Shooting with a truncated series for a Coulomb-plus-quadratic potential in three dimensions

(a) A particle in three dimensions has H = −∇² + V with V = r²/5 − 4/r (ħ²/2m = 1). E₀ is its lowest energy. Enclose E₀ with a few terms of a Taylor series.
(b) E₀ is its lowest energy with angular momentum ℓ = 1. The rest is as in (a).

(a) The ground state has no node, so work among radial states. Here ∇²ψ = ψ″ + 2ψ′/r, with weight r².

Solve (H − E)Pφ = 0 by a series P = Σcₙrⁿ with c₀ = 1, and cut it off, leaving (H − E)Pφ = Rφ. If P > 0 and R ≥ 0, Barta's inequality gives E₀ ≥ E. If R ≤ 0 up to a first zero of P, then Pφ cut off there is a trial state, and E₀ ≤ E.

With E = −39/10 and φ = e^(−5r/2), n(n + 1)cₙ = (5n − 4)cₙ₋₁ − (47/20)cₙ₋₂ + (1/5)cₙ₋₄. So c₁ = 1/2 and c₂ = (3 − 47/20)/6 = 13/120. Stopping there,
  P = 13r²/120 + r/2 + 1 > 0
  R = 13r⁴/600 + r³/10 − 131r²/2400 + r/60 = r(r − 1/3)²(13r/600 + 103/900) + 139r²/7200 + 8r/2025 ≥ 0
so E₀ ≥ −39/10 = −3.9.

With E = −19/5 and φ = e^(−2r), n(n + 1)cₙ = (4n − 4)cₙ₋₁ − (1/5)cₙ₋₂ + (1/5)cₙ₋₄. So c₁ = 0/2 = 0, c₂ = (−1/5)/6 = −1/30 and c₃ = (−4/15)/12 = −1/45. Stopping there,
  P(4) = 1 − 8/15 − 64/45 < 0
  −R = r⁵/225 + r⁴/150 − r³/225 + 3r²/50 = (1/225)r³(r + 3/4)² + r²(3/50 − r/144) ≥ 0 up to r = 4
so E₀ ≤ −19/5 = −3.8.

So −3.900 ≤ E₀ ≤ −3.800, a gap of 2.3% of the kinetic energy (4.26). Numerically (uncertified) E₀ ≈ −3.8582. On the same scale the lower bound misses it by 0.98%, and the upper by 1.4%.

(b) Writing ψ = rYf(r), with Y a spherical harmonic, makes f a radial function in 5 dimensions, with ∇²f = f″ + 4f′/r and weight r⁴.

With E = −3/10 and φ = e^(−2r), n(n + 3)cₙ = 4ncₙ₋₁ − (37/10)cₙ₋₂ + (1/5)cₙ₋₄. So c₁ = 4/4 = 1 and c₂ = (8 − 37/10)/10 = 43/100. Stopping there,
  P = 43r²/100 + r + 1 > 0
  R = 43r⁴/500 + r³/5 − 1391r²/1000 + 73r/50 = (43/500)r²(r − 2)² + (68/125)r(r − 1735/1088)² + 33347r/435200 ≥ 0
so E₀ ≥ −3/10 = −0.3.

With E = 0 and φ = e^(−3r/2), n(n + 3)cₙ = (3n − 1)cₙ₋₁ − (9/4)cₙ₋₂ + (1/5)cₙ₋₄. So c₁ = 2/4 = 1/2, c₂ = (5/2 − 9/4)/10 = 1/40 and c₃ = (1/5 − 9/8)/18 = −37/720. Stopping there,
  P(5) = 1 + 5/2 + 5/8 − 925/144 < 0
  −R = 37r⁵/3600 − r⁴/200 − 69r³/320 + 607r²/1440 = (37/3600)r³(r − 3)² + (17/300)r²(r − 87/32)² + 2461r²/921600 ≥ 0 up to r = 5
so E₀ ≤ 0.

So −0.30 ≤ E₀ ≤ 0.00, a gap of 15% of the kinetic energy (2.06). Numerically (uncertified) E₀ ≈ −0.144. On the same scale the lower bound misses it by 7.6%, and the upper by 7.0%.